Forces and potentials from energy bounds for ¹Σg⁺, ³Σu⁺ and ¹Σu⁺ in B₂⁸⁺ at R = 2 bohr

Two electrons move in the continuum around fixed nuclei: B(1) and B(2) are a distance R apart, where R = 2. In atomic units Ĥ = h₁ + h₂ + 1/r₁₂, with h = −∇²/2 − 5/r_B(1) − 5/r_B(2). Energies omit the nuclear repulsion, 25/2 = 12.5. The point group is D∞h, of whose rotations about the z axis only multiples of 45° are used to sort the states. In each of the sectors ¹Σg⁺ (totally symmetric), ³Σu⁺ (transforming like z) and ¹Σu⁺, the levels are E₀ ≤ E₁ ≤ …, with each multiplet counted once. What does an enclosure of E₀ prove about the exact state?

Bounds are rounded outwards (lower ones and ρ down, upper ones up), and the factor 2λ + 2c − s is rounded up. Relative widths come from the printed numbers.

Certified lower bounds on the levels of h include −15.020 (1σg), −15.003 (1σu), −6.829 (2σg) and −5.119 (3σg). Their sums bound the levels of Ĥ, as the repulsion is positive. Bazley's projection, 1/r₁₂ ≥ (Q r₁₂ Q)⁻¹ with Q spanned by the pairs of 34 orbitals, restores part of it:

sector | some low configurations without repulsion | Bazley's E₀ ≥ | Bazley's E₁ ≥
¹Σg⁺ | (1σg)² −30.040, (1σu)² −30.006, 1σg 2σg −21.849 | −29.520 | −27.354
³Σu⁺ | 1σg 1σu −30.023, 1σu 2σg −21.832, 1σu 3σg −20.122 | −29.519 | −20.973
¹Σu⁺ | 1σg 1σu −30.023, 1σu 2σg −21.832, 1σu 3σg −20.122 | −27.355 | −20.916

A normalized ψ of K correlated Gaussians has λ = ⟨Ĥ⟩ and r = (Ĥ − λ)ψ. Even with half its kinetic energy, h is certified to stay above −33. So with T the electrons' kinetic energy and any s > 0, Ĥ + c ≥ (T + s)/2 for c = 66 + s/2. Given ρ ≤ E₁ and μ ≥ ⟨r|(Ĥ + c)⁻¹|r⟩, the weighted Temple inequality bounds λ − E₀ by ε = μ(ρ + c)/(ρ − λ). Where Bazley's bound on E₀ is closer, ε is the distance to that. The part χ of ψ orthogonal to the exact state lies above ρ and has ⟨χ|Ĥ − E₀|χ⟩ ≤ ε, so ‖χ‖² ≤ b = ε/(ρ − λ) and ⟨χ|T|χ⟩ ≤ τ = 2ε + (2λ + 2c − s)b. By hydrogen's inequality ⟨χ|1/r|χ⟩ ≤ ‖χ‖‖∇χ‖, its 1/r₁₂ is at most √(bτ), and its Σ1/r over both electrons twice that. For an operator A ≥ 0, √⟨A⟩ obeys the triangle inequality, so the exact mean lies between the two values (√⟨ψ|A|ψ⟩ ± √⟨χ|A|χ⟩)², once the larger is divided by 1 − b. Each step is rounded outwards, with μ covering the rounding of λ, and each ± has one more unit in its last digit for the rounding of the root before it.

¹Σg⁺ has ρ = −27.354, s = 20 and c = 76. Some smaller bases give:

K | λ | μ | ε | b | τ | √(T in ψ) ± √τ | exact T
8 | −29.500 | 0.0174 | 0.020 | 0.00932 | 0.721 | 4.997 ± 0.851 | [17, 35]
16 | −29.5072 | 0.00109 | 0.0128 | 0.00595 | 0.460 | 4.998 ± 0.680 | [18, 33]
32 | −29.50772 | 8.70×10⁻⁵ | 0.00197 | 0.000915 | 0.0708 | 4.997 ± 0.268 | [22.3, 27.8]

At K = 64 (2.5 s), λ = −29.5077604 and μ = 3.67×10⁻⁶. Rounding up, ε = 0.0000829, b = 0.0000829/2.1537604 = 3.85×10⁻⁵, τ = 2·0.0000829 + 72.99·3.85×10⁻⁵ = 0.00298 and √(bτ) = 0.000339.

A | mean in ψ | its root ± √(bound in χ) | exact mean | relative width
T | 24.97394 | 4.9974 ± 0.0547 | [24.4, 25.6] | 4.8%
1/r₁₂ | 0.50399 | 0.7099 ± 0.0186 | [0.477, 0.531] | 11%
Σ1/r_B(1) | 5.49857 | 2.3449 ± 0.0262 | [5.37, 5.63] | 4.7%

³Σu⁺ has ρ = −20.973, s = 20 and c = 76. Some smaller bases give:

K | λ | μ | ε | b | τ | √(T in ψ) ± √τ | exact T
8 | −29.500 | 0.0174 | 0.019 | 0.00223 | 0.201 | 4.997 ± 0.450 | [20.6, 29.8]
16 | −29.50718 | 0.00106 | 0.00684 | 0.000802 | 0.0723 | 4.998 ± 0.270 | [22.3, 27.8]
32 | −29.507588 | 4.75×10⁻⁵ | 0.000307 | 3.60×10⁻⁵ | 0.00325 | 4.9977 ± 0.0572 | [24.4, 25.6]

At K = 64 (3.2 s), λ = −29.5076066 and μ = 2.31×10⁻⁶. Rounding up, ε = 0.0000149, b = 0.0000149/8.5346066 = 1.75×10⁻⁶, τ = 2·0.0000149 + 72.99·1.75×10⁻⁶ = 0.000158 and √(bτ) = 1.67×10⁻⁵.

A | mean in ψ | its root ± √(bound in χ) | exact mean | relative width
T | 24.97651 | 4.9977 ± 0.0127 | [24.85, 25.11] | 1.0%
1/r₁₂ | 0.503858 | 0.70983 ± 0.00410 | [0.498, 0.510] | 2.4%
Σ1/r_B(1) | 5.498797 | 2.34495 ± 0.00579 | [5.471, 5.526] | 1.0%

¹Σu⁺ has ρ = −20.916, s = 20 and c = 76. Some smaller bases give:

K | λ | μ | ε | b | τ | √(T in ψ) ± √τ | exact T
16 | −27.0462 | 0.00364 | 0.0328 | 0.00536 | 0.484 | 4.688 ± 0.697 | [15, 30]
32 | −27.04767 | 0.000255 | 0.00230 | 0.000376 | 0.0339 | 4.688 ± 0.186 | [20.2, 23.8]
64 | −27.047786 | 1.57×10⁻⁵ | 0.000142 | 2.32×10⁻⁵ | 0.00210 | 4.6881 ± 0.0460 | [21.54, 22.42]

At K = 128 (8.9 s), λ = −27.0477919 and μ = 1.74×10⁻⁶. Rounding up, ε = 0.0000157, b = 0.0000157/6.1317919 = 2.57×10⁻⁶, τ = 2·0.0000157 + 77.91·2.57×10⁻⁶ = 0.000232 and √(bτ) = 2.45×10⁻⁵.

A | mean in ψ | its root ± √(bound in χ) | exact mean | relative width
T | 21.97797 | 4.6881 ± 0.0154 | [21.83, 22.13] | 1.4%
1/r₁₂ | 2.808439 | 1.67584 ± 0.00496 | [2.791, 2.826] | 1.2%
Σ1/r_B(1) | 5.183420 | 2.27671 ± 0.00701 | [5.151, 5.216] | 1.3%

The total energy E is E₀ ∈ [λ − ε, λ] plus the centres' own 12.5. The virial theorem gives the force on a uniform stretch, −R dE/dR = E + ⟨T⟩:

state | E | E + ⟨T⟩ | dE/dR | the frame tends to
¹Σg⁺ | [−17.0079, −17.0077] | [7.3921, 8.5923] | [−4.30, −3.69] | expand
³Σu⁺ | [−17.0077, −17.0076] | [7.8423, 8.1024] | [−4.06, −3.92] | expand
¹Σu⁺ | [−14.5479, −14.5477] | [7.2821, 7.5823] | [−3.80, −3.64] | expand

The exact means are ordered (with overlapping ones in braces) as follows.
T: ¹Σu⁺ < {¹Σg⁺, ³Σu⁺}
1/r₁₂: {¹Σg⁺, ³Σu⁺} < ¹Σu⁺
Σ1/r_B(1): ¹Σu⁺ < {¹Σg⁺, ³Σu⁺}